O(4) quantum rotors on the square lattice

Each site of the infinite square lattice has a unit vector n with 4 components, whose squared angular momentum L² has levels l(l + 2). A site has 4 neighbours.
H = ½ Σ L_i² − 3 Σ_⟨ij⟩ n_i·n_j.
Bound the ground-state energy per site, e.

Bounds are rounded outwards (lower ones down, upper ones up). Gaps come from the printed bounds.

Write the coupling as −6n·γn, where the matrix γ has 1/4 on bonds. Then −1 ≤ γ ≤ 1, and dropping L² gives e ≥ −6. Next give each bond the share |γ_ij| of its ends' kinetic energy. Its ground state is rotation invariant, and there it is |γ_ij| times the pendulum L² − 12 cos θ, with cos θ = n_i·n_j, which is tridiagonal on the zonal harmonics C_l, since cos θ C_l = ((l + 2)C_(l+1) + l C_(l−1))/(2l + 2). Its off-diagonal entries are negative, so putting any positive numbers in place of the C_l bounds it by the least ratio of a row's value to its C_l. Successive ratios C_l/C_(l−1) = 0.499, 0.33, 0.232, 0.211, 1, 1, … give at least −5.988. The shares add up to ½ per site, so e ≥ −2.994.

Completing a square gives L_i² ≥ div F_i − F_i² for any tangent field F_i. For a matrix B = b(γ), let F_i be the part of (Bn)_i tangent to the sphere, and s = n_i·(Bn)_i. Then L_i² ≥ 3(B_ii − s) + s² − (Bn)_i², and s² − 3s ≥ −9/4. What is left of H is a quadratic form in unit vectors, which its extreme eigenvalue bounds, so
e ≥ (3/2) tr b − 9/8 − ½ max(b² + 12γ),
with the trace taken per site and the maximum over −1 ≤ γ ≤ 1. Closed walks give tr γ² = 4/4² = 1/4, tr γ⁴ = 36/4⁴ and tr γ⁶ = 400/4⁶, while tr γ = tr γ³ = tr γ⁵ = 0.
b = 2.94 − 2.04γ has tr b = 2.94 and b² + 12γ = 8.6436 + 0.0048γ + 4.1616γ² ≤ 12.81, so e ≥ −3.120.
b = 3.45 − 2.03γ − γ² has tr b = 3.2 and b² + 12γ = 11.9025 − 2.007γ − 2.7791γ² + 4.06γ³ + γ⁴ ≤ 12.177, so e ≥ −2.414.
b = 3.48 − 1.72γ − 0.87γ² − 0.58γ³ has tr b = 3.2625 and b² + 12γ = 12.1104 + 0.0288γ − 3.0968γ² − 1.044γ³ + 2.7521γ⁴ + 1.0092γ⁵ + 0.3364γ⁶ ≤ 12.111, so e ≥ −2.287.
The spherical model's b = √(12 − 12γ) has tr b ≥ 3.3188 by Gauss quadrature, so e ≥ −2.147, which is the spin-wave energy less 9/8.

From above, independent rotors with |ψ|² = exp(κ cos θ) have ⟨cos θ⟩ = m(κ) = I₂(κ)/I₁(κ) and energy (3/8)κm − 6m². At κ = 5.7, m = 0.7511 and e ≤ −1.779. If |ψ|² is the distribution of the directions of correlated Gaussian vectors, the bound is only −1.455.

The table collects the lower bounds, by the degree of b. Gaps to −1.779 are relative to the best trial state's |e|, 1.779.
method | e ≥ | gap | seconds
single bonds | −2.994 | 68% | –
degree 1 | −3.120 | 75% | 0.005
degree 2 | −2.414 | 36% | 0.009
degree 3 | −2.287 | 29% | 0.01
degree 5 | −2.195 | 23% | 0.02
degree 8 | −2.162 | 22% | 0.07
square root | −2.147 | 21% | 0.08
So −2.147 ≤ e ≤ −1.779. Second-order perturbation theory gives −(2 × 9)/12 ≈ −1.500, above a trial state. Spin waves give −6 + 3/2 × 3.319 ≈ −1.02, above a trial state.
The structure factor S(k) averages to n² = 1 over the zone. For k ≠ 0, reflection positivity caps each component's susceptibility at 1/ε, with ε = 12(1 − γ(k)), and its double commutator with H is 3/4. So S(k) ≤ ½√(12/ε), whose average is at most ½√12 × 0.372. The rest, at least 0.35, must sit at k = 0, which proves long-range order.

With N components, the coupling scaled as N(N − 1), and the better lower bound's gap relative to the size of the upper bound:
N | factor | e ≥ (bonds) | e ≥ (square root) | e ≤ | state | gap
2 | 1/6 | −0.536 | −0.448 | −0.352 | product | 27%
3 | 1/2 | −1.531 | −1.154 | −0.943 | product | 22%
5 | 5/3 | −4.93 | −3.44 | −2.86 | product | 20%
9 | 6 | −17.32 | −11.49 | −9.72 | Gaussian | 18%
16 | 20 | −57.00 | −36.81 | −33.55 | Gaussian | 9.7%
32 | 248/3 | −233.80 | −148.41 | −141.72 | Gaussian | 4.7%